A moment hierarchy for spins 1/2 on a polyhedron of 12 triangles, 3 quadrilaterals and 6 pentagons

All 20 sites have spin s = 1/2. H = Σ J Sᵢ·Sⱼ over 39 bonds:
J = 1 on the path 1–2–…–20, 1–5, 1–7, 2–7, 2–8, 2–11, 3–12, 4–14, 5–7, 5–15, 6–9, 7–9, 9–16, 10–17, 12–19, 12–20, 13–19, 14–18, 14–19, 17–19, 17–20
It has 1,048,576 states and 12 site symmetries. Enclose its ground-state energy E₀.

Bounds are rounded outwards (lower ones down, upper ones up). Gaps and percentages come from the printed bounds.

Luttinger–Tisza. As a matrix, J + diag(μ) ⪰ 0 for μ = 2 on {1,6,8,13,18,20}, 3.24 on {2,5,9,12,14,17}, 2.24 on {3,4,10,11,15,16} and 1.5 on {7,19}. Then H + ½Σ μSᵢ² is a sum of squares, and E₀ ≥ −½Σ μ s(s+1) = −½(6×2×0.75 + 6×3.24×0.75 + 6×2.24×0.75 + 2×1.5×0.75) ≥ −17.9550. With s² instead, unentangled states have ⟨H⟩ ≥ −5.9850.

Or split H into solvable pieces and their symmetry images, and add up the minima. S(A) sums the spins on the sites A:
  0.5 S₂·S(1,3,8,11) ≥ −0.5×(1/2)×(2 + 1) = −0.75 [6 images]
  0.5 S₃·S(2,4,12) ≥ −0.5×(1/2)×(3/2 + 1) = −0.625 [6 images]
  0.25 S(1,2,7)² ≥ 0.25×(1/2)×(3/2) = 0.1875 [12 images]
Pairs in several pieces get their full J: 2×0.5 = 1 on 1–2, 1–7, 2–3, 2–7, 3–4 (and pairs equivalent by symmetry). Subtract the squares' s(s+1) terms, 9×0.75 = 6.75. So E₀ ≥ −6×0.75 − 6×0.625 + 12×0.1875 − 6.75 = −12.75. Luttinger–Tisza's optimum would make 0.5 S₂·S(1,3,8,11) ≈ −1.22, below its minimum.

Singlets on 1–7, 2–8, 3–4, 5–15, 6–9, 10–11, 12–20, 13–19, 14–18, 16–17 give E₀ ≤ −10×0.75 = −7.5.

Matrix-product states of spin 1 keeping 10, 30, 100 and 300 multiplets (4 s) certify E₀ ≤ −9.6788, −9.8383, −9.8658 and −9.8659. From below, minimize ⟨H⟩ over moments that obey ⟨O†O⟩ ≥ 0 for O in a growing span of operators, and two commutator conditions that any ground state meets. Quadratics are Sᵢ·Sⱼ, Sᵢ×Sⱼ and the symmetric traceless tensors SᵢᵃSⱼᵇ. Gaps are relative to the best trial energy, −9.8659:
  the identity and the 20 spins, which is Luttinger–Tisza with the best μ (26 moments, <0.1 s): E₀ ≥ −17.9374, gap 82%
  + quadratics on the 39 bonds (204 moments, 0.2 s): E₀ ≥ −11.0981, gap 12%
  + quadratics on 111 pairs within distance 2 (1044 moments, 2 s): E₀ ≥ −10.8118, gap 9.6%
  + quadratics on all 190 pairs (1342 moments, 5 s): E₀ ≥ −10.5831, gap 7.3%
  + ⟨[H, Sᵢ·Sⱼ×Sₖ]⟩ = 0 (1342 moments, 5 s): E₀ ≥ −10.5327, gap 6.8%
  + ⟨[O†, [H, O]]⟩ ≥ 0 (1342 moments, 20 s): E₀ ≥ −10.4628, gap 6.1%
  + Sᵢ(Sⱼ·Sₖ) and Sᵢ·Sⱼ×Sₖ on connected sites (5381 moments, 88 s): E₀ ≥ −10.1852, gap 3.2%
So −0.50926 ≤ E₀/20 ≤ −0.49329. Entanglement gains at least −5.985 + 9.8659 = 3.8809, and the enclosure's width, 0.3193, is 8.2% of that.

The quadratics gain 7.3543 in reaching −10.5831. That bound falls to −10.8050 (3% of the gain lost) without Sᵢ·Sⱼ, falls to −10.8043 (3% of the gain lost) without Sᵢ×Sⱼ and falls to −10.5995 (under 1% of the gain lost) without the tensors.

Uncertified mean ⟨Sᵢ·Sⱼ⟩ in the last relaxation (trial state in brackets), for 72 of the 190 pairs:
  distance 1: −0.268 (−0.245) on 12 pairs like 1–2, −0.370 (−0.379) on 6 pairs like 1–7, −0.342 (−0.362) on 12 pairs like 2–3, 0.058 (0.065) on 6 pairs like 2–7, −0.331 (−0.234) on 3 pairs like 3–4
  distance 2: 0.054 (0.074) on 12 pairs like 1–3, 0.170 (0.169) on 6 pairs like 1–6
  distance 3: −0.074 (−0.036) on 12 pairs like 1–10
  distance 4: 0.054 (0.104) on 3 pairs like 1–13
The pieces' gap of 29% arises as the trial state's unrounded correlations give 0.5 S₂·S(1,3,8,11) ≈ −0.61 against −0.75, 0.5 S₃·S(2,4,12) ≈ −0.48 against −0.625 and 0.25 S(1,2,7)² ≈ 0.28 against 0.1875.

With ⟨H⟩ at most the trial energy, quadratics and commutators certify that in any ground state ⟨Sᵢ·Sⱼ⟩, averaged over the 6 pairs like 2–7, is in [−0.263, 0.195], which leaves its sign open. Likewise S(S+1) ≤ 8.7, so the total spin is at most 2.